Relaxation rate of a birth–death process with stimulated and spontaneous emission

A count n = 0, 1, 2, … rises by one at rate b(n) = 3n/(n + 2) + (n + 1) (saturating self-activation + stimulated and spontaneous emission) and falls by one at rate d(n) = 3n (decay). Bound the generator's gap Δ, with no cut-off on n.

Bounds are rounded outwards (lower ones down, upper ones up), and the constant B in Hardy's inequality is rounded up. Percentages come from the printed bounds.

For any observable f, the differences f(n+1) − f(n) decay under a tridiagonal matrix whose row n is −d(n), a(n) = b(n) + d(n+1), −b(n+1). Constants drop out, so its lowest level is Δ. A positive trial vector with successive ratios v(n) gives Chen's Barta-type bound Δ ≥ inf κ(n), κ = a(n) − d(n)/v(n−1) − b(n+1)v(n).
With v = 1, κ = (2n² + 10n + 6)/[(n + 2)(n + 3)], and runs 1, 1.5, 1.7, 1.8, 13/7, 53/28, …. Its least value is at n = 0, so Δ ≥ 1.

From π(n+1)/π(n) = b(n)/d(n+1), the equilibrium π runs 0.603, 0.201, 0.101, 0.050, 0.024, 0.011, 0.0051, 0.0023, …, with median 0. Hardy's inequality gives Δ ≥ 1/(4B), where B is the largest product of a tail's probability and the resistance Σ1/(πb) between it and the median. From the unrounded π, the largest is 0.3967 × 1.657 for n ≥ 1. So Δ ≥ 1/(4 × 0.658) ≥ 0.379.

To force κ ≥ x, take p(n) = b(n+1)v(n) from the pivots p(n) = a(n) − x − b(n)d(n)/p(n−1):
n | b | d | a | p at x = 1.45, rounded down | at 1.46, up
0 | 1 | 0 | 4 | 2.55 | 2.54
1 | 3 | 3 | 9 | 4.02 | 4
2 | 4.5 | 6 | 13.5 | 5.33 | 5.29
3 | 5.8 | 9 | 17.8 | 6.55 | 6.48
4 | 7 | 12 | 22 | 7.72 | 7.58
5 | 57/7 | 15 | 183/7 | 8.87 | 8.57
6 | 9.25 | 18 | 30.25 | 10 | 9.37
7 | 31/3 | 21 | 103/3 | 11.1 | 9.72
8 | 11.4 | 24 | 38.4 | 12.3 | 8.8
9 | 137/11 | 27 | 467/11 | 13.6 | 2.79
10 | 13.5 | 30 | 46.5 | – | −100
As p(9) ≥ b(10), continue with v = 1. Then κ(10 + j) − 1.45 ≥ (11j² + 275j + 1596)/[20(j + 12)(j + 13)] ≥ 0, so Δ ≥ 1.45. The pivot −100 shows that a finite block has a level at or below 1.46, so Δ ≤ 1.46.

The same two tests, with x optimized:
pivots kept | tail v | Δ ≥ | Δ ≤ | width over the best upper bound | seconds
3 | 1 | 1.35 | 2.05 | 48% | 0.07
5 | 1 | 1.430 | 1.63 | 14% | 0.08
8 | 1 | 1.4508 | 1.479 | 1.9% | 0.08
10 | 1 | 1.45247 | 1.4589 | 0.44% | 0.08
13 | 1 | 1.45280 | 1.45342 | 0.043% | 0.08
15 | 1 | 1.45282 | 1.45295 | 0.0089% | 0.08
18 | 1 | 1.45282 | 1.45284 | 0.0014% | 0.08

So 1.45282 ≤ Δ ≤ 1.45284, a width of 0.0014% of the upper bound. Hardy reaches 26% of that bound, and v = 1 reaches 69%. The test function n has ⟨b⟩/Var n ≈ 2.304/1.562, about 1.02 times that bound (uncertified).